Raising a lower bound with batches of operators: 6 electrons in 6 orbitals of the molecule CON(O)CF

The molecule C₂H₆FNO₂ (SMILES CON(O)CF, with its heavy atoms numbered from the left). Bond lengths in Å: C1–O2 1.42; O2–N 1.39; N–C5 1.44. We keep 6 electrons in 6 atom-centred combinations of RHF/6-31G* orbitals, and freeze the other 44. They are 1 = sp(C1→O2), 2 = sp(O2→C1), 3 = sp(O2→N), 4 = sp(N→O2), 5 = sp(N→C5), 6 = sp(C5→N).

Let a_p and b_p remove an up and a down electron from orbital p, and E_pq = a_p†a_q + b_p†b_q. Then H = Σ h_pq E_pq + ½ Σ (pq|rs) (E_pq E_rs − δ_qr E_ps) is defined by these rounded integrals, with h_pq = h_qp and (pq|rs) = (qp|rs) = (rs|pq). Any others are set to zero. That can drop small repulsion integrals, apart from their mean field, which we add to h. With that and the rounding, this H is only a model of the active space. Energies are in millihartree.
h11 = −2120, h22 = −3356, h33 = −3332, h44 = −3054, h55 = −3008, h66 = −2137, h12 = −508, h13 = −55, h14 = −40, h15 = −9, h16 = −5, h23 = −272, h24 = −89, h25 = −11, h26 = −6, h34 = −490, h35 = −58, h36 = −28, h45 = −248, h46 = −53, h56 = −536
(11|11) = 744, (11|22) = 529, (11|33) = 402, (11|44) = 276, (11|55) = 242, (11|66) = 204, (22|22) = 1064, (22|33) = 826, (22|44) = 418, (22|55) = 329, (22|66) = 245, (33|33) = 999, (33|44) = 542, (33|55) = 399, (33|66) = 272, (44|44) = 913, (44|55) = 743, (44|66) = 394, (55|55) = 975, (55|66) = 535, (66|66) = 783
(12|12) = 17, (13|13) = 5, (23|23) = 79, (24|24) = 3, (34|34) = 17, (35|35) = 3, (45|45) = 71, (46|46) = 6, (56|56) = 17
(11|12) = 30, (11|13) = −15, (11|14) = −8, (11|15) = −3, (11|16) = −2, (11|24) = 12, (11|25) = −2, (11|26) = 2, (11|35) = −5, (11|45) = 17, (11|46) = 6, (11|56) = 4, (22|12) = 17, (22|13) = 11, (22|14) = −4, (22|23) = 14, (22|24) = 21, (22|25) = −6, (22|26) = 5, (22|34) = −12, (22|35) = −18, (22|36) = −2, (22|45) = 29, (22|46) = 12, (22|56) = 2, (33|12) = −8, (33|13) = 28, (33|14) = −4, (33|16) = −2, (33|23) = 33, (33|24) = 13, (33|25) = −4, (33|26) = 5, (33|34) = 12, (33|35) = −18, (33|36) = −7, (33|45) = 33, (33|46) = 16, (44|12) = 3, (44|13) = 18, (44|14) = −9, (44|15) = 5, (44|16) = −2, (44|23) = 32, (44|24) = −12, (44|25) = −5, (44|34) = 24, (44|35) = 8, (44|36) = −2, (44|45) = 32, (44|46) = 23, (44|56) = −6, (55|12) = 3, (55|13) = 12, (55|14) = −3, (55|15) = 3, (55|16) = −2, (55|23) = 25, (55|24) = −14, (55|25) = −8, (55|34) = −7, (55|35) = 17, (55|36) = −2, (55|45) = 11, (55|46) = 2, (55|56) = 25, (66|12) = 4, (66|13) = 6, (66|16) = −3, (66|23) = 15, (66|24) = −5, (66|25) = −4, (66|26) = −3, (66|35) = 9, (66|36) = −5, (66|45) = 3, (66|46) = −24, (66|56) = 30
(12|13) = −3, (12|23) = 4, (12|34) = 2, (12|45) = 2, (14|23) = 2, (23|24) = −5, (23|25) = −3, (23|34) = 11, (23|35) = 2, (23|45) = 7, (24|45) = 2, (25|45) = −3, (34|45) = 10, (34|46) = 2, (35|45) = −6, (45|56) = 3, (46|56) = −3

E₀ is the lowest energy of this finite-basis H for 6 electrons with total spin 0. ⟨H⟩ is linear in the moments γ_pq = ⟨E_pq⟩ and Γ(pq|rs) = ⟨E_pq E_rs⟩ − δ_qr γ_ps, the spin-free one- and two-electron reduced density matrices (RDMs). As H is real, we can take the state to be real, with γ_pq = γ_qp and Γ(pq|rs) = Γ(rs|pq) = Γ(qp|sr). Minimizing ⟨H⟩ over all values of the moments that meet a chosen set of necessary conditions is a semidefinite program, and gives a lower bound (the variational 2-RDM method, or bootstrap).

Our operators are the excitations E_pq, the triplet excitations M_pq = √6 b_p†a_q, the singlet pairs S_pq = b_q a_p + b_p a_q, the triplet pairs T_pq = √6 a_q a_p, the hole pairs S† and T†, and c_p = √2 a_p and c†. The square roots only clear fractions. Averaging a state over all directions of its spin leaves γ and Γ unchanged, so we always do so, for trial states too. Then γ and Γ determine the averages of our operators' products.

The N-representability conditions that we impose are:
- Sum rules, two for the number of electrons and one for the total spin: Σ γ_pp = 6, Σ_r Γ(pq|rr) = 5γ_pq and Σ_r Γ(pr|rq) = −γ_pq.
- Box bounds: 0 ≤ γ_pp ≤ 2, 0 ≤ Γ(pp|qq) ≤ 4, and any other γ is within ±1 and Γ within ±2.
- ⟨A†A⟩ ≥ 0 for each single operator A above.
- The square O†O has ⟨O†O⟩ ≥ 0 for every real combination O of the operators in a chosen basis, so that their moment matrix ⟨A†B⟩ is positive semidefinite. It has a block for each type of operator, and the constant 1 counts as type E. Complete blocks give the P (S, T), Q (S†, T†) and G (E, M) conditions.

This H is small enough to diagonalize, so we do that first. To make a trial state, we take the main kets of the exact lowest state, and optimize and round their amplitudes. This trial state, which we don't normalize, gives an upper bound. In its kets, pq creates the singlet pair a_p†b_q† + a_q†b_p†, and pp creates a_p†b_p†.
ψ = 50|22 34 55⟩ + 50|22 34 56⟩ + 46|22 33 55⟩ + 44|12 33 55⟩ + 43|12 34 55⟩ + 43|22 33 56⟩ + 42|12 34 56⟩ + 40|12 33 56⟩ + 39|22 44 56⟩ + 36|22 34 66⟩ + 36|22 44 55⟩ + 30|22 44 66⟩ + 29|11 33 55⟩ + 29|12 34 66⟩ + 29|12 44 56⟩ + 28|22 33 66⟩ + 27|12 44 55⟩ + 26|12 33 66⟩ + 25|11 33 56⟩ + 25|11 34 55⟩ + 24|11 34 56⟩ + 22|12 44 66⟩ + 16|11 33 66⟩ + 16|11 34 66⟩ + 15|11 44 56⟩ + 14|11 44 55⟩ + 11|11 44 66⟩ − 7|13 22 55⟩ − 7|14 22 55⟩ − 6|13 22 56⟩ − 6|14 22 56⟩ − 6|22 36 55⟩ − 5|12 36 55⟩ + 4|11 23 55⟩ − 4|13 22 66⟩ − 4|14 22 66⟩ − 4|22 46 55⟩ + 3|11 23 56⟩ + 3|11 24 55⟩ + 3|11 24 56⟩ − 3|12 46 55⟩ + 3|22 35 66⟩ + 3|22 45 66⟩ + 2|11 23 66⟩ + 2|11 24 66⟩ − 2|11 36 55⟩ + 2|12 35 66⟩ + 2|12 45 66⟩ − |12 33 44⟩ − |12 36 44⟩ + |14 23 56⟩ − |23 44 55⟩
Its energy is U ≈ −13237.451, and its correlation energy, counted from the determinant of its most occupied natural orbitals, is 57. The orbitals hold 0.72, 1.29, 1.10, 0.88, 1.16 and 0.84 electrons, each rounded separately. By the gap we mean U minus the lower bound, and by a gain or loss a rise or fall of the lower bound. We also solve with complete blocks beforehand, and use that bound and E₀ to judge our progress and decide when to stop.

We start from 21 operators, and add 29 by a quick search that, after each solve, takes the candidate with the highest estimated gain per operator. That gives this basis:
Complete blocks: S†
Block E: E11, E13, E22, E23, E24, E33, E41, E43, E44, E45, E53, E54, E55, E63, E64, E66
Block S: S11, S12, S22, S23, S26, S45, S46, S55, S56, S66
Block T: T12, T13, T14
The bound is then −13512.8.

For a large molecule, one solve for each operator is too slow, so here we add batches of up to 8. A candidate is an operator or small group that would give its block a negative eigenvalue at the minimizer, and its square is that of the lowest eigenvector. In each round we shortlist up to 80 candidates, by cheap estimates that use ψ. Choices are made before rounding, and ties or very near ties are broken arbitrarily. Gains, losses and computed bounds follow from the rounded gaps, so a very small gain or loss shows as zero. Moments, matrix entries, weights and other diagnostics are each rounded from unrounded values, so they can disagree in the last digits, or show as zero when small. Numbers are computed in floating point unless they are called proved. Proved bounds are rounded outwards, and the windows between them come from the printed numbers, as do percentages. By the minimizer we mean the optimal moments, taken near their analytic centre if they aren't unique.

If a square averages to −v at the minimizer, forcing it up to zero should raise the bound by about kv²/2, where k is its stiffness. A new operator often gains more than that, since it allows other squares too. One extra solve gives the stiffness of every square: 1/k = gᵀ(∇²Φ)⁻¹g, where g is the gradient of that average with respect to the independent moments, and Φ = −μ Σ log det is the interior-point solver's barrier, summed over the blocks and scalar inequalities, at the central path's point with μ = gap/200.

Candidates can overlap, if they push the minimizer the same way. With C_ij = g_iᵀ(∇²Φ)⁻¹g_j, the overlap of two is C_ij/√(C_ii C_jj), and a batch's joint estimate is the maximum of w·v − wᵀCw/2 over weights w ≥ 0. We fill batches in several ways: by violation per operator, by estimate per operator, by whatever adds most to the joint estimate per operator, and by estimate within each of the two most promising blocks, if that gives a full batch that is new. To offset the factors √6, we divide the violations in blocks M, T and T† by 3 before comparing them. We then solve again for each batch and keep the best. The gains of single candidates and pairs are shown only for comparison, and the pairs are mostly those with the lowest and highest overlaps.

The dual solution is a certificate: it writes ⟨H⟩ as the bound plus nonnegative terms, such as weighted squares. A term's slack is its value in ψ, so the slacks add up to the gap and show where the bound, or ψ, falls short. In a tight certificate, an operator's square can therefore have a large weight only if the operator nearly annihilates ψ. A certificate's split into squares isn't unique, so squares that we quote in different places can come from different splits.

Round 1. The gap is 275.3.
Terms with most slack, taking at most one from each block: the square of E22 − 0.92 E55 + 0.89 E33 − 0.78 E66 + … with weight 86 has 96.
The off-diagonal moments that lower the minimizer's energy most, relative to ψ, are γ23 = 0.16 (0.06 in ψ; coefficient −544 in ⟨H⟩, counting every term with this moment), γ14 = 0.15 (−0.07 in ψ; coefficient −80 in ⟨H⟩), Γ(12|66) = −1.15 (0.79 in ψ; coefficient 8 in ⟨H⟩) and Γ(23|23) = −0.19 (0.00 in ψ; coefficient 79 in ⟨H⟩).
The candidates in any of the batches:
add | lowest eigenvector of the enlarged matrix | eigenvalue −v | eigenvector's square in ψ | k | kv²/2 | gain
E12 | 0.6 E12 + 0.4 E54 + 0.4 E45 − 0.3 E44 + … | −3.1 | 0.60 | 4.3 | 21 | 46.5
E15 | 0.7 E15 − 0.6 E24 + 0.3 E44 − 0.2 E66 + … | −2.2 | 0.52 | 10 | 24 | 17.1
E21 | 0.7 E21 + 0.4 E54 + 0.4 E45 + 0.3 E66 + … | −3.3 | 0.37 | 4.3 | 23 | 63.9
E25 | 0.7 E25 + 0.6 E11 − 0.4 E66 − 0.2 E33 + … | −2.2 | 0.37 | 3.8 | 9.2 | 15.8
E26 | 0.7 E26 − 0.5 E55 + 0.5 E11 + 0.1 E33 + … | −2.5 | 0.30 | 3.6 | 11 | 13.2
E34 | 0.6 E34 − 0.5 E22 − 0.4 E33 + 0.2 E43 + … | −0.67 | 0.22 | 280 | 63 | 84.0
E51 | 0.7 E51 + 0.5 E44 − 0.3 E22 − 0.3 E66 + … | −1.3 | 0.30 | 18 | 15 | 11.4
E52 | 0.7 E52 + 0.5 E11 − 0.4 E41 − 0.3 E66 + … | −2.8 | 0.42 | 4.8 | 19 | 24.4
E61 | 0.7 E61 + 0.6 E22 − 0.4 E44 − 0.3 E55 + … | −2.1 | 0.37 | 4.4 | 10 | 10.4
E62 | 0.7 E62 − 0.5 E55 + 0.5 E11 + 0.1 E33 + … | −2.4 | 0.53 | 3.6 | 10 | 11.1
S24 | 0.6 S24 − 0.5 S23 − 0.4 S12 + 0.3 S22 + … | −0.33 | 0.015 | 140 | 7.6 | 7.9
S33 | 0.5 S12 − 0.5 S33 − 0.4 S22 − 0.3 S11 + … | −0.52 | 0.33 | 67 | 9.1 | 11.7
Some pairs of them:
one | other | overlap | gain from both
E12 | E21 | 0.97 | 95.8
E26 | E62 | 1.00 | 16.0
E34 | S24 | −0.17 | 96.0
E61 | E62 | −0.01 | 24.9
The batches:
filled by | candidates | sum of estimates | joint estimate | gain
most violated | E21; E12; E52; E26; E62; E25; E15; E61 | 127.2 | 73 | 148.1
highest estimates | E34; E21; E15; E12; E52; E51; E26; E62 | 186 | 125 | 195.3
best joint estimate | E34; E21; S24; S33; E52; E26; E61; E15 | 166.7 | 158 | 176.0
We keep E12, E15, E21, E26, E34, E51, E52 and E62. The operator E12 − 1.3 E11 takes an electron from the antibonding combination of sp(O2→C1) and sp(C1→O2), φ2 − 1.3φ1 (where φ_p is orbital p), which holds only 0.03 electrons. So its square averages to only 0.091 in ψ, against 1.8 for E12 alone. The new certificate has E12 in the square of E11 + 0.77 E21 − 0.64 E33 − 0.49 E12 + …, with weight 121.

Round 2. The gap is 80.0.
Terms with most slack: the square of E44 − 0.61 E11 + 0.53 E55 − 0.52 E22 + … with weight 146 has 15; the square of S22† + 0.78 S33† + 0.48 S34† − 0.36 S24† + … with weight 51 has 14.
Off the diagonal, the energy is lowered most by γ23 = 0.087 (0.058 in ψ; coefficient −544 in ⟨H⟩), Γ(23|23) = −0.17 (0.00 in ψ; coefficient 79 in ⟨H⟩) and Γ(45|45) = −0.17 (0.00 in ψ; coefficient 71 in ⟨H⟩).
The candidates in any of the batches:
add | eigenvector | −v | in ψ | k | kv²/2 | gain
E25 | 0.7 E25 − 0.6 E26 + 0.3 E15 − 0.2 E63 + … | −0.38 | 0.023 | 16 | 1.2 | 3.1
E31 | 0.6 E31 + 0.5 E24 − 0.3 E23 + 0.2 E33 + … | −0.40 | 0.11 | 120 | 10 | 11.9
E32 | 0.5 E32 + 0.5 E41 − 0.5 E24 − 0.3 E13 + … | −0.33 | 0.046 | 270 | 15 | 15.9
E35 | 0.6 E35 + 0.6 E64 − 0.4 E63 + 0.3 E45 + … | −0.53 | 0.079 | 30 | 4.2 | 7.6
E36 | 0.6 E36 − 0.5 E64 + 0.4 E45 − 0.3 E54 + … | −0.34 | 0.020 | 84 | 4.9 | 6.7
E42 | 0.5 E42 − 0.5 E41 + 0.4 E24 + 0.4 E13 + … | −0.34 | 0.050 | 170 | 10 | 12.7
E46 | 0.6 E46 + 0.5 E53 − 0.4 E45 − 0.3 E54 + … | −0.73 | 0.036 | 23 | 6.1 | 10.9
E56 | 0.6 E56 − 0.4 E55 + 0.4 E21 − 0.3 E11 + … | −0.53 | 0.060 | 1.8 | 0.3 | 12.5
E61 | 0.6 E61 + 0.5 E51 − 0.4 E52 − 0.3 E62 + … | −0.71 | 0.043 | 1.6 | 0.4 | 6.5
E65 | 0.5 E65 − 0.5 E11 + 0.4 E12 − 0.4 E66 + … | −0.53 | 0.061 | 1.9 | 0.3 | 13.3
S13 | 0.6 S11 − 0.5 S13 + 0.5 S23 − 0.3 S12 + … | −0.13 | 0.012 | 300 | 2.5 | 2.5
S15 | 0.5 S15 − 0.5 S26 − 0.4 S66 + 0.3 S55 + … | −0.18 | 0.013 | 170 | 2.8 | 2.4
S24 | 0.6 S11 + 0.5 S23 − 0.5 S24 − 0.2 S12 + … | −0.14 | 0.012 | 300 | 2.9 | 2.7
S25 | 0.6 S26 − 0.5 S25 + 0.4 S55 + 0.3 S22 + … | −0.16 | 0.010 | 210 | 2.7 | 2.2
S33, S34 | 0.5 S33 − 0.5 S34 − 0.4 S12 − 0.3 S56 + … | −1.1 | 0.01 | 26 | 16 | 19.6
S34, S44 | 0.6 S44 − 0.4 S56 − 0.4 S34 + 0.4 S66 + … | −1.1 | 0.01 | 25 | 15 | 21.5
S35 | 0.6 S35 − 0.5 S45 − 0.3 S11 − 0.3 S56 + … | −0.12 | 0.011 | 200 | 1.4 | 2.2
S44 | 0.6 S44 − 0.5 S56 + 0.4 S66 + 0.3 S55 + … | −0.60 | 0.20 | 46 | 8.3 | 15.4
T23 | 0.8 T12 − 0.5 T23 + 0.3 T13 + 0.1 T14 | −0.14 | 0.030 | 470 | 4.6 | 4.7
Some pairs of them:
one | other | overlap | gain from both
E56 | E65 | 0.95 | 23.0
E56 | S33, S34 | 0.01 | 28.4
E61 | E65 | 0.97 | 15.7
S25 | T23 | −0.20 | 8.4
The batches:
filled by | candidates | sum of estimates | joint estimate | gain
most violated | E46; E61; S44; E35; E56; E65; S33, S34 | 35.6 | 17 | 48.9
highest estimates | E32; E42; E31; S44; S33, S34; E46; E36 | 70.3 | 27 | 43.5
best joint estimate | E32; E46; E31; S15; T23; S35; S34, S44 | 54.9 | 37 | 42.1
block E only | E32; E42; E31; E46; E36; E35; E25; E61 | 51.8 | 27 | 46.3
block S only | S44; S33, S34; S15; S24; S25; S13; S35 | 36.6 | 27 | 39.5
We keep E35, E46, E56, E61, E65, S33, S34 and S44. The operator E65 − 1.2 E66 takes an electron from the antibonding combination of sp(N→C5) and sp(C5→N), φ5 − 1.2φ6, which holds only 0.018 electrons. So its square averages to only 0.055 in ψ, against 1.7 for E65 alone. The new certificate has E65 in the square of E66 + 0.72 E56 − 0.6 E55 − 0.57 E65 + …, with weight 181, and its cross terms with E65 supply −206 of the coefficient −1072 of γ56 in ⟨H⟩.

Round 3. The gap is 31.1.
Terms with most slack: the square of S23† − 0.84 S14† − 0.58 S13† − 0.57 S12† + … with weight 42 has 5; the square of E22 + 0.82 E33 − 0.82 E44 − 0.72 E55 + … with weight 131 has 3.4.
Off the diagonal, the energy is lowered most by γ45 = 0.08 (0.04 in ψ; coefficient −496 in ⟨H⟩), γ24 = 0.081 (0.051 in ψ; coefficient −178 in ⟨H⟩), Γ(13|33) = −0.09 (−0.04 in ψ; coefficient 56 in ⟨H⟩) and γ35 = 0.059 (0.038 in ψ; coefficient −116 in ⟨H⟩).
The candidates in any of the batches:
add | eigenvector | −v | in ψ | k | kv²/2 | gain
E14 | 0.6 E14 + 0.3 E11 + 0.3 E23 − 0.3 E12 + … | −0.12 | 0.033 | 220 | 1.6 | 3.0
E16 | 0.6 E16 − 0.4 E11 − 0.4 E15 − 0.3 E24 + … | −0.072 | 0.018 | 210 | 0.5 | 1.0
E31 | 0.5 E31 + 0.4 E41 − 0.4 E24 + 0.3 E23 + … | −0.083 | 0.011 | 360 | 1.2 | 3.4
E32 | 0.6 E41 + 0.5 E32 + 0.3 E11 − 0.2 E66 + … | −0.13 | 0.016 | 370 | 3.1 | 5.2
E36 | 0.7 E36 − 0.5 E35 + 0.2 E22 − 0.2 E21 + … | −0.062 | 0.012 | 460 | 0.9 | 3.8
E42 | 0.6 E41 − 0.5 E42 + 0.2 E23 + 0.2 E55 + … | −0.12 | 0.012 | 370 | 2.7 | 4.7
M11, M22 | 0.7 M22 + 0.7 M11 | −0.019 | 0.013 | 2300 | 0.4 | 0.5
M32, M33, M34, M41 | 0.7 M34 − 0.5 M41 − 0.4 M32 − 0.4 M33 | −0.23 | 0.025 | 110 | 2.9 | 3.8
M55, M66 | 0.7 M55 + 0.7 M66 | −0.035 | 0.0060 | 4200 | 2.6 | 3.7
S13 | 0.6 S13 − 0.5 S23 − 0.4 S34 + 0.3 S44 + … | −0.20 | 0.011 | 200 | 4.0 | 4.1
S14 | 0.6 S14 + 0.6 S11 − 0.3 S23 − 0.2 S22 + … | −0.062 | 0.018 | 300 | 0.6 | 0.9
S24 | 0.6 S11 + 0.5 S23 − 0.5 S24 − 0.2 S22 + … | −0.085 | 0.011 | 360 | 1.3 | 2.1
S25 | 0.5 S26 − 0.5 S25 + 0.4 S11 − 0.3 S46 + … | −0.035 | 0.016 | 400 | 0.2 | 0.4
T23 | 0.8 T12 − 0.4 T23 + 0.4 T13 + 0.08 T14 | −0.062 | 0.019 | 790 | 1.5 | 2.1
Some pairs of them:
one | other | overlap | gain from both
E14 | E32 | 0.80 | 6.0
E16 | S14 | −0.13 | 2.4
M32, M33, M34, M41 | S13 | 0.84 | 5.1
M32, M33, M34, M41 | S25 | −0.05 | 4.1
The batches:
filled by | candidates | sum of estimates | joint estimate | gain
most violated | S13; E32; E14; E42; S24; E31; E16; S14 | 15.0 | 5.9 | 11.4
highest estimates | S13; E32; E42; E14; T23; S24; M55, M66 | 16.8 | 8.7 | 12.9
best joint estimate | S13; E42; M55, M66; E36; E32; S25; T23 | 15.0 | 9.5 | 13.8
block M only | M55, M66; M32, M33, M34, M41; M11, M22 | 5.9 | 5.3 | 7.8
We keep E32, E36, E42, M55, M66, S13, S25 and T23. The operator E42 − 1.3 E41 takes an electron from the antibonding combination of sp(O2→C1) and sp(C1→O2), φ2 − 1.3φ1, which holds only 0.03 electrons. So its square averages to only 0.060 in ψ, against 0.71 for E42 alone. The new certificate has E42 in the square of E11 + 0.7 E21 − 0.67 E55 + 0.39 E42 − 0.34 E41 + …, with weight 54, and its cross terms with E42 supply all of the coefficient −28 of Γ(24|55) in ⟨H⟩.

Round 4. The gap is 17.30.
Terms with most slack: the square of S23† + 0.85 S22† − 0.83 S13† − 0.83 S14† + … with weight 19 has 1.8; the square of E55 − 0.66 E33 + 0.52 E34 + 0.52 E45 + … with weight 115 has 1.8; the square of S13 − 0.91 S23 + 0.45 S33 − 0.37 S34 + … with weight 39 has 0.9.
Off the diagonal, the energy is lowered most by γ45 = 0.054 (0.040 in ψ; coefficient −496 in ⟨H⟩), Γ(23|32) = −0.74 (−0.70 in ψ; coefficient 79 in ⟨H⟩) and Γ(45|54) = −0.54 (−0.50 in ψ; coefficient 71 in ⟨H⟩).
The candidates in any of the batches:
add | eigenvector | −v | in ψ | k | kv²/2 | gain
E14 | 0.6 E14 + 0.4 E24 − 0.4 E11 + 0.2 E52 + … | −0.023 | 0.0060 | 870 | 0.23 | 0.61
E16 | 0.6 E16 − 0.4 E11 − 0.3 E15 + 0.3 E26 + … | −0.033 | 0.0074 | 480 | 0.26 | 0.59
E25 | 0.6 E25 + 0.4 E41 − 0.3 E26 + 0.3 E15 + … | −0.028 | 0.0089 | 460 | 0.18 | 0.33
E31 | 0.6 E31 − 0.4 E32 − 0.4 E36 + 0.3 E41 + … | −0.033 | 0.0081 | 440 | 0.24 | 1.05
M33, M34, M43, M56 | 0.6 M56 + 0.5 M33 − 0.5 M34 − 0.3 M55 + … | −0.043 | 0.013 | 1700 | 1.6 | 1.87
M33, M34, M56 | 0.6 M34 − 0.6 M56 − 0.4 M33 + 0.3 M55 + … | −0.036 | 0.011 | 1900 | 1.2 | 1.49
M53 | 0.7 M55 + 0.7 M66 − 0.08 M53 | −0.0077 | 0.0011 | 31000 | 0.92 | 0.88
M54 | 0.7 M55 + 0.7 M66 − 0.08 M54 | −0.0081 | 0.00066 | 28000 | 0.92 | 0.91
M62 | 0.7 M55 + 0.7 M66 + 0.03 M62 | −0.0023 | 0.0081 | 50000 | 0.13 | 0.23
M63 | 0.7 M55 + 0.7 M66 + 0.06 M63 | −0.0072 | 0.0013 | 34000 | 0.88 | 0.83
M64 | 0.7 M55 + 0.7 M66 + 0.07 M64 | −0.0079 | 0.0013 | 33000 | 1.0 | 0.92
S14 | 0.6 S14 − 0.5 S11 − 0.2 S23 + 0.2 S33 + … | −0.027 | 0.011 | 680 | 0.25 | 0.33
S16 | 0.6 S11 − 0.6 S16 − 0.3 S12 + 0.3 S25 + … | −0.020 | 0.0077 | 340 | 0.07 | 0.11
S35, S36 | 0.5 S35 − 0.5 S36 − 0.4 S11 + 0.4 S12 + … | −0.041 | 0.0078 | 110 | 0.09 | 0.63
T15 | T12 − 0.1 T13 − 0.006 T15 + … | −0.000041 | 0.00059 | 280000 | <0.01 | 0.00
T24 | 0.8 T12 + 0.4 T24 − 0.3 T14 − 0.2 T23 + … | −0.0090 | 0.0025 | 4400 | 0.18 | 0.35
T25 | T12 − 0.1 T13 − 0.006 T25 + … | −0.000092 | 0.00064 | 220000 | <0.01 | 0.01
T26 | T12 − 0.1 T13 + 0.007 T26 + … | −0.000076 | 0.00065 | 230000 | <0.01 | 0.01
T34 | 0.8 T34 − 0.6 T12 + 0.2 T13 − 0.06 T23 + … | −0.014 | 0.0015 | 2800 | 0.27 | 0.35
T35 | T12 − 0.1 T13 + 0.01 T35 + … | −0.00017 | 0.00074 | 280000 | <0.01 | 0.02
T45 | T12 − 0.1 T13 + 0.025 T45 + … | −0.0010 | 0.0015 | 40000 | 0.02 | 0.03
T56 | 0.7 T12 + 0.7 T56 − 0.08 T13 + … | −0.022 | 0.0059 | 96 | 0.02 | 0.01
Some pairs of them:
one | other | overlap | gain from both
E25 | T26 | 0.04 | 0.33
M33, M34, M43, M56 | M63 | −0.19 | 3.49
M53 | M63 | 0.96 | 0.88
M54 | M64 | 0.96 | 0.93
The batches:
filled by | candidates | sum of estimates | joint estimate | gain
most violated | E16; E31; E25; S14; E14; S35, S36; S16 | 1.32 | 0.56 | 2.70
highest estimates | M64; M54; M53; M63; M33, M34, M56; T34 | 5.19 | 2.8 | 3.25
best joint estimate | M64; M33, M34, M43, M56; T34; E16; T24 | 3.31 | 3.8 | 4.71
block M only | M64; M54; M53; M63; M33, M34, M56; M62 | 5.05 | 2.4 | 3.01
block T only | T34; T24; T56; T45; T35; T25; T26; T15 | 0.49 | 0.44 | 2.66
We keep E16, M33, M34, M43, M56, M64, T24 and T34. The operator E16 + 1.3 E26 puts an electron into the bonding combination of sp(C1→O2) and sp(O2→C1), φ1 + 1.3φ2, which already holds 1.98 electrons. So its square averages to only 0.020 in ψ, against 0.54 for E16 alone. The new certificate has E16 in the square of E36 + 0.56 E26 + 0.5 E46 + 0.38 E16 − 0.25 E11 + …, with weight 30, and its cross terms with E16 supply −5.7 of the coefficient −10 of γ16 in ⟨H⟩.

Round 5. The gap is 12.59.
Terms with most slack: the square of E55 + 0.67 E45 − 0.62 E11 + 0.61 E36 + … with weight 84 has 1.9; the square of S13 − 0.91 S23 + 0.32 S33 − 0.26 S34 + … with weight 42 has 1.0.
Off the diagonal, the energy is lowered most by γ45 = 0.051 (0.040 in ψ; coefficient −496 in ⟨H⟩), Γ(23|32) = −0.75 (−0.70 in ψ; coefficient 79 in ⟨H⟩) and γ24 = 0.067 (0.051 in ψ; coefficient −178 in ⟨H⟩).
The candidates in any of the batches:
add | eigenvector | −v | in ψ | k | kv²/2 | gain
E14 | 0.6 E14 + 0.4 E24 − 0.4 E13 − 0.3 E16 + … | −0.022 | 0.010 | 1500 | 0.36 | 0.58
E25 | 0.6 E25 + 0.4 E45 − 0.3 E26 − 0.3 E46 + … | −0.0093 | 0.0048 | 2900 | 0.13 | 0.38
E31 | 0.6 E31 − 0.5 E32 + 0.4 E41 − 0.3 E42 + … | −0.023 | 0.010 | 1800 | 0.48 | 0.99
M11, M21 | 0.7 M21 + 0.6 M34 − 0.3 M33 + 0.3 M11 + … | −0.043 | 0.012 | 1200 | 1.1 | 1.43
M12 | 0.7 M33 − 0.6 M34 + 0.3 M43 + 0.06 M12 + … | −0.0075 | 0.012 | 20000 | 0.56 | 0.67
M22 | 0.7 M33 − 0.6 M34 + 0.3 M43 − 0.05 M22 + … | −0.0047 | 0.0080 | 46000 | 0.51 | 0.50
M32 | 0.6 M33 − 0.6 M34 + 0.4 M56 + 0.04 M32 + … | −0.0023 | 0.0074 | 46000 | 0.12 | 0.21
M44 | 0.7 M44 − 0.5 M43 − 0.3 M56 − 0.3 M66 + … | −0.0083 | 0.0063 | 3200 | 0.11 | 0.19
M53 | 0.7 M55 + 0.4 M66 − 0.4 M56 − 0.2 M53 + … | −0.0039 | 0.0053 | 14000 | 0.11 | 0.28
M62 | 0.8 M55 + 0.5 M66 − 0.3 M56 + 0.03 M62 + … | −0.0016 | 0.0032 | 62000 | 0.08 | 0.17
M65 | 0.6 M34 + 0.6 M65 − 0.4 M33 − 0.4 M66 + … | −0.013 | 0.0075 | 2600 | 0.22 | 0.28
S14 | 0.6 S14 − 0.6 S13 + 0.3 S56 − 0.2 S66 + … | −0.010 | 0.0093 | 1900 | 0.10 | 0.22
S24 | 0.5 S13 − 0.4 S11 − 0.4 S24 + 0.3 S55 + … | −0.0064 | 0.0084 | 3000 | 0.06 | 0.13
S35 | 0.4 S35 − 0.4 S45 + 0.4 S12 + 0.3 S44 + … | −0.0084 | 0.013 | 700 | 0.02 | 0.11
T24†, T34†, T35†, T56† | 0.9 T34† − 0.3 T56† + 0.1 T24† + 0.1 T35† | −0.011 | 0.0014 | 12000 | 0.73 | 0.90
Some pairs of them:
one | other | overlap | gain from both
M11, M21 | M12 | 0.59 | 1.58
M12 | M22 | 0.88 | 1.05
M12 | S35 | 0.00 | 0.76
M12 | T24†, T34†, T35†, T56† | −0.11 | 1.50
The batches:
filled by | candidates | sum of estimates | joint estimate | gain
most violated | E31; E14; S14; E25; S35; M11, M21; S24 | 2.25 | 1.5 | 3.28
highest estimates | M11, M21; M12; M22; E31; E14; M65; M32 | 3.35 | 1.8 | 4.14
best joint estimate | M11, M21; T24†, T34†, T35†, T56†; M62; M32 | 2.03 | 2.6 | 2.85
block M only | M11, M21; M12; M22; M65; M32; M44; M53 | 2.73 | 1.7 | 2.84
We keep E14, E31, M11, M12, M21, M22, M32 and M65. The operator E14 + 1.3 E24 puts an electron into the bonding combination of sp(C1→O2) and sp(O2→C1), φ1 + 1.3φ2, which already holds 1.98 electrons. So its square averages to only 0.021 in ψ, against 0.58 for E14 alone. The new certificate has E14 in the square of E22 + 0.81 E32 + 0.7 E11 − 0.65 E14 − 0.38 E24 + …, with weight 68, and its cross terms with E14 supply −62 of the coefficient −80 of γ14 in ⟨H⟩.

Round 6. The gap is 8.45.
Slack in each block or other part of the certificate, leaving out any that rounds to zero: E 5.2, M 1.2, S 0.8, S† 1.2, T 0.1.
Terms with most slack: the square of E55 − 0.71 E11 + 0.69 E66 + 0.48 E36 + … with weight 141 has 1.5; the square of M55 − 0.89 M33 + 0.79 M34 − 0.67 M56 + … with weight 40 has 0.7; the square of S22† + 0.96 S56† + 0.9 S33† + 0.75 S34† + … with weight 23 has 0.44.
Off the diagonal, the energy is lowered most by γ45 = 0.050 (0.040 in ψ; coefficient −496 in ⟨H⟩), Γ(45|54) = −0.523 (−0.499 in ψ; coefficient 71 in ⟨H⟩) and γ24 = 0.060 (0.051 in ψ; coefficient −178 in ⟨H⟩).
The candidates in any of the batches:
add | eigenvector | −v | in ψ | k | kv²/2 | gain
E25 | 0.6 E25 − 0.4 E23 + 0.3 E24 − 0.3 E26 + … | −0.010 | 0.0083 | 2900 | 0.15 | 0.31
M13 | 0.5 M11 − 0.5 M33 + 0.4 M22 + 0.09 M13 + … | −0.0059 | 0.0029 | 8800 | 0.15 | 0.32
M14 | 0.6 M11 + 0.4 M22 − 0.4 M33 + 0.1 M14 + … | −0.0054 | 0.0028 | 8100 | 0.12 | 0.34
M23 | 0.5 M11 − 0.5 M33 + 0.4 M22 − 0.1 M23 + … | −0.0071 | 0.0029 | 11000 | 0.28 | 0.49
M24 | 0.6 M11 + 0.5 M22 + 0.4 M66 − 0.1 M24 + … | −0.0062 | 0.0026 | 9400 | 0.18 | 0.52
M24, M44 | 0.6 M44 + 0.5 M33 − 0.4 M11 − 0.4 M22 + … | −0.012 | 0.0030 | 4500 | 0.32 | 0.52
M24, M44, M54 | 0.6 M44 + 0.5 M33 − 0.4 M11 − 0.4 M22 + … | −0.014 | 0.0024 | 4000 | 0.39 | 0.60
M31 | 0.6 M55 − 0.4 M56 + 0.4 M34 + 0.3 M31 + … | −0.0051 | 0.0068 | 3000 | 0.04 | 0.13
M41 | 0.6 M66 + 0.4 M55 − 0.3 M22 − 0.2 M41 + … | −0.0032 | 0.0056 | 6300 | 0.03 | 0.08
M52 | 0.6 M22 − 0.4 M66 − 0.4 M55 + 0.04 M52 + … | −0.0030 | 0.0065 | 18000 | 0.08 | 0.15
M53 | 0.5 M22 − 0.4 M55 − 0.4 M21 + 0.2 M53 + … | −0.0077 | 0.0071 | 4500 | 0.13 | 0.36
M62 | 0.6 M22 − 0.5 M66 − 0.4 M55 − 0.04 M62 + … | −0.0027 | 0.0062 | 19000 | 0.07 | 0.13
M63 | 0.6 M21 − 0.5 M22 + 0.3 M66 + 0.3 M63 + … | −0.0089 | 0.0081 | 1800 | 0.07 | 0.19
S24 | 0.5 S24 − 0.5 S26 + 0.4 S25 − 0.3 S55 + … | −0.0067 | 0.012 | 2800 | 0.06 | 0.09
S35 | 0.4 S12 + 0.4 S66 + 0.3 S35 − 0.3 S26 + … | −0.0046 | 0.0076 | 1700 | 0.02 | 0.07
T24†, T34†, T35† | T34† + 0.1 T24† + 0.1 T35† | −0.0066 | 0.0017 | 18000 | 0.39 | 0.41
Some pairs of them:
one | other | overlap | gain from both
M14 | M24 | 0.88 | 0.59
M14 | M41 | 0.10 | 0.41
M31 | M53 | −0.10 | 0.50
M52 | M62 | 0.96 | 0.19
The batches:
filled by | candidates | sum of estimates | joint estimate | gain
most violated | E25; S24; S35; M63; M53; M23; M24, M44 | 1.03 | 0.56 | 1.39
highest estimates | M23; M24; M13; E25; M53; T24†, T34†, T35† | 1.28 | 0.60 | 1.39
best joint estimate | M23; M53; M52; M31; M24, M44, M54; M41 | 0.95 | 0.74 | 1.49
block M only | M23; M24; M13; M53; M14; M52; M63; M62 | 1.08 | 0.48 | 1.43
We keep M23, M24, M31, M41, M44, M52, M53 and M54. The sum M33 + M44 is √6 times the spin-lowering operator of sp(O2→N) and sp(N→O2) together, whose spins largely cancel: its square averages to 0.039 in ψ, against 1.8 for M44 alone. The new certificate has M44 in the square of M44 + 0.88 M33 + 0.69 M55 + 0.64 M66 + …, with weight 120.

Round 7. The gap is 6.96.
The candidates in any of the batches:
add | eigenvector | −v | in ψ | k | kv²/2 | gain
E25 | 0.5 E25 − 0.3 E26 − 0.3 E22 − 0.3 E11 + … | −0.0062 | 0.0057 | 4200 | 0.08 | 0.13
M13 | 0.5 M65 + 0.5 M55 + 0.4 M34 + 0.2 M13 + … | −0.0015 | 0.0068 | 5500 | 0.01 | 0.02
M26 | 0.5 M21 − 0.4 M43 + 0.4 M44 − 0.03 M26 + … | −0.00070 | 0.0032 | 57000 | 0.01 | 0.04
M36 | 0.5 M34 + 0.4 M21 − 0.4 M33 − 0.05 M36 + … | −0.0023 | 0.0072 | 7900 | 0.02 | 0.08
M51 | 0.5 M21 − 0.4 M56 + 0.4 M51 + 0.3 M55 + … | −0.0078 | 0.0073 | 2300 | 0.07 | 0.14
S14 | 0.7 S56 − 0.5 S66 − 0.4 S55 + 0.3 S14 + … | −0.0024 | 0.0023 | 1400 | <0.01 | 0.01
S15, S16 | 0.4 S16 − 0.4 S15 + 0.3 S12 + 0.3 S56 + … | −0.0060 | 0.0022 | 2400 | 0.04 | 0.04
S24 | 0.6 S56 − 0.5 S55 + 0.3 S24 − 0.2 S66 + … | −0.0038 | 0.0046 | 1200 | 0.01 | 0.03
S35 | 0.7 S12 − 0.4 S11 − 0.4 S22 + 0.3 S35 + … | −0.0036 | 0.0043 | 490 | <0.01 | 0.00
S36 | 0.6 S12 − 0.5 S11 + 0.4 S36 − 0.3 S22 + … | −0.0040 | 0.0053 | 910 | 0.01 | 0.01
T36 | 0.8 T12 − 0.6 T34 − 0.1 T13 + 0.018 T36 + … | −0.00040 | 0.00079 | 160000 | 0.01 | 0.04
T46, T56 | 0.8 T56 − 0.5 T34 + 0.1 T14 − 0.1 T12 + … | −0.0062 | 0.0010 | 5700 | 0.11 | 0.42
T24†, T34†, T35†, T56† | 0.8 T34† − 0.5 T56† + 0.1 T24† + 0.08 T35† | −0.0050 | 0.0012 | 11000 | 0.14 | 0.29
Some pairs of them:
one | other | overlap | gain from both
S14 | S24 | 0.72 | 0.04
S15, S16 | T36 | 0.00 | 0.08
S24 | T24†, T34†, T35†, T56† | −0.21 | 0.34
T46, T56 | T24†, T34†, T35†, T56† | 0.63 | 0.44
The batches:
filled by | candidates | sum of estimates | joint estimate | gain
most violated | E25; S36; S24; S35; S15, S16; M51; S14 | 0.21 | 0.12 | 0.28
highest estimates | E25; M51; T46, T56; T24†, T34†, T35†, T56† | 0.40 | 0.27 | 0.65
best joint estimate | E25; T46, T56; M36; M51; M26; T36; M13 | 0.31 | 0.28 | 0.80
We keep E25, M13, M26, M36, M51, T36, T46 and T56. To see why E26 and E25 go together, note that E26|12 34 56⟩ = E25|12 34 55⟩. These kets have amplitudes 42 and 43 in ψ, so they cancel in E26 − 0.98 E25. Its square averages to 0.021 in ψ, against 0.29 for E26 alone. The new certificate has E25 in the square of E22 − 0.92 E21 − 0.68 E11 − 0.35 E25 + 0.33 E26 + …, with weight 14.

With 56 operators added, the bound is −13243.61 and the gap is 6.16. We stop here, because little is left to gain in this way.

To judge what completing one block would gain, we can add up kv²/2 over the negative eigenvectors that it would have at the last minimizer:
block | lowest eigenvalue | Σ kv²/2 | gain
E | 0 | 0 | 0.00
M | −0.016 | 0.16 | 0.34
S | −0.0070 | 0.06 | 0.08
T | −0.010 | 0.12 | 0.18
T† | −0.0050 | 0.13 | 0.26
Completing every block, which gives all of P, Q and G, would leave a gap of 5.49. Adding the T1 and T2 conditions as well, ⟨O†O + OO†⟩ ≥ 0 for every cubic O, would leave 3.06.

The sum-of-squares certificate for the conditions that we chose, rounded to rational numbers and verified in exact arithmetic, proves E₀ ≥ −13243.62. These are some of its main squares:
weight | operator | slack
355 | E55 − 0.46 E22 − 0.43 E56 − 0.41 E33 + … | 0.8
300 | E66 + 0.52 E56 − 0.37 E65 − 0.35 E22 + … | 0.6
267 | E11 + 0.68 E21 − 0.49 E33 − 0.36 E12 + … | 0.6
169 | M55 + 0.63 M66 + 0.46 M44 + 0.39 M33 + … | 0.3
114 | E44 − 0.98 E33 + 0.91 E34 − 0.69 E43 + … | 0.4
105 | M33 + 0.58 M44 − 0.36 M34 + 0.3 M66 + … | 0.3

With the trial state, we have proved −13243.62 ≤ E₀ ≤ −13237.45, a window of 6.17, or 11% of ψ's correlation energy. Our earlier diagonalization gave E₀ ≈ −13240.45, so the lower bound is off by 3.17 and the upper by 3.00.